Lowest energy at 8 flux quanta per cell in a hexagonal lattice with plane group p3m1

A spinless charge in the infinite plane has H = (−i∇ − A)² + V, with

V = −0.05 C₁ − 0.05 C₂ − 0.05 C₃
C₁ = cos x + cos y + cos(x − y)
C₂ = sin x − sin y − sin(x − y)
C₃ = cos 2x + cos 2y + cos(2x − 2y)

The coordinates are the phases bᵢ·r of the cell's reciprocal basis, so ∇² = ∂x² + ∂x∂y + ∂y², with energies in units of ħ²b₁²/2m. Reciprocal vectors G = (h, j) have integer entries, and |G|² = h² + hj + j². Lengths are in units of 1/b₁. The field B = curl A is uniform, and B times the cell's area is 2π × 8. Bound the bottom E₀ of the spectrum.

Bounds are rounded outwards (lower ones down, upper ones up) unless marked ≈, and the factors exp(−X/2) and √(1 − exp(−X)) below are rounded up. Percentages come from the printed numbers.

The cell's area is 4π²/√0.75, so B ≈ 1.10265779, and without V the Landau levels are (2n + 1)B. Term by term V ≥ −(0.05×3 + 0.05×3 + 0.05×3) = −0.45, and subdividing the cell proves V ≥ v = −0.301. Hence E₀ ≥ B + v ≥ 0.801. By the diamagnetic inequality, E₀ is also at least its value with no field, which plane waves put above −0.009. To mix the two, let K = (−i∇ − A)² ≥ B and write H = 0.9K + (0.1K + V). The bracket is at least the bottom of −0.1∇² + V, which plane waves put above −0.079. So E₀ ≥ 0.9B − 0.079 ≥ 0.913, better than either.

Let P project on the lowest Landau level. It turns a wave exp(iG·r) into exp(−X/2) times a unitary, with X = |G|²/2B. These are the waves of V and V²:

wave | G² | sum of coefficients' sizes ≤ | X | exp(−X/2) ≤
C₁ | 1 | 3 | 0.453 | 0.798
C₂ | 1 | 3 | 0.453 | 0.798
C₃ | 4 | 3 | 1.814 | 0.404
C₄ = cos(2x − y) + cos(x − 2y) + cos(x + y) | 3 | 3 | 1.36 | 0.507
C₅ = sin 2x − sin 2y − sin(2x − 2y) | 4 | 3 | 1.814 | 0.404
C₆ = cos(3x − 2y) + cos(3x − y) + cos(2x − 3y) + cos(2x + y) + cos(x − 3y) + cos(x + 2y) | 7 | 6 | 3.17 | 0.205
C₇ = sin(3x − 2y) − sin(3x − y) + sin(2x − 3y) − sin(2x + y) − sin(x − 3y) + sin(x + 2y) | 7 | 6 | 3.17 | 0.205
C₈ = cos 3x + cos 3y + cos(3x − 3y) | 9 | 3 | 4.081 | 0.130
C₉ = sin 3x − sin 3y − sin(3x − 3y) | 9 | 3 | 4.081 | 0.130
C₁₀ = cos(4x − 2y) + cos(2x − 4y) + cos(2x + 2y) | 12 | 3 | 5.44 | 0.066
C₁₁ = cos 4x + cos 4y + cos(4x − 4y) | 16 | 3 | 7.26 | 0.027

So ‖PVP‖ ≤ 0.15×0.798 + 0.15×0.798 + 0.15×0.404 = 0.3. Each wave leaks out of the level with amplitude √(1 − exp(−X)), so the squared coupling to higher levels is at most (0.15×0.604 + 0.15×0.604 + 0.15×0.915)² ≤ 0.1015. It's also at most ‖PV²P‖, and
V² = 0.01125 + 0.0025 C₁ − 0.0075 C₂ + 0.0025 C₃ + 0.01 C₄ + 0.0025 C₅ + 0.0025 C₆ + 0.0025 C₇ + 0.0025 C₈ + 0.0025 C₉ + 0.0025 C₁₀ + 0.00125 C₁₁
makes that at most 0.01125 + 0.0075×0.798 + 0.0225×0.798 + 0.0075×0.404 + 0.03×0.507 + 0.0075×0.404 + 0.015×0.205 + 0.015×0.205 + 0.0075×0.13 + 0.0075×0.13 + 0.0075×0.066 + 0.00375×0.027 ≤ 0.0652. The two blocks of H are at least B − 0.3 ≥ 0.8026 and 3B + v ≥ 3.0069. The 2×2 matrix with that diagonal and squared coupling 0.0652 gives E₀ ≥ 0.773, which is no improvement. From above, the level's Gaussian state damps each wave by exp(−X). Centred at (0, 0)π, where C₁ ≈ 3.00, C₂ ≈ 0 and C₃ ≈ 3.00, it gives E₀ ≤ 0.983.

The unitaries for (1, 0) and (0, 1) commute up to exp(±2πi × 1/8), so they reduce to 8×8 clock and shift matrices, times phases exp(iθ₁) and exp(iθ₂). Now let P keep N levels. At each θ, Ritz's method gives an upper bound. Any E < (2N + 1)B + v is a lower one if no eigenvalue falls below it on subtracting [PV²P − (PVP)²]/[(2N + 1)B + v − E] (Schur). The best state's energy is stationary in θ, so a grid of half-spacing δ misses it by at most ½Σ|V(G)|(|h| + |j|)²δ² ≈ 0.812δ², an allowance that the lower bounds include.

N | (2N + 1)B + v | E₀ ≥ | E₀ ≤ | width/(B − E₀) | allowance for θ | time
1 | 3.01 | 0.9762 | 0.9816 | 4.3% | 4.3×10⁻⁵ | 1.2 s
2 | 5.21 | 0.97756 | 0.97852 | 0.77% | 4.8×10⁻⁶ | 2.3 s
4 | 9.62 | 0.977698 | 0.977733 | 0.028% | 4.8×10⁻⁶ | 4.2 s
8 | 18.44 | 0.9777023 | 0.9777073 | 0.0040% | 4.8×10⁻⁶ | 20 s

So 0.9777023 ≤ E₀ ≤ 0.9777073, and the lattice lowers the energy by between 0.1249504 and 0.1249555. The lowest level's upper bound alone finds 97% of the proved 0.1249504. At other fields:

flux quanta | B | E₀ | B − E₀
0 | 0 | [−0.009, −0.008] | [0.008, 0.009]
4 | 0.5513 | [0.473, 0.474] | [0.077, 0.079]
8 | 1.10265779 | [0.9777023, 0.9777073] | [0.1249504, 0.1249555]
16 | 2.2053 | [2.023, 2.024] | [0.181, 0.183]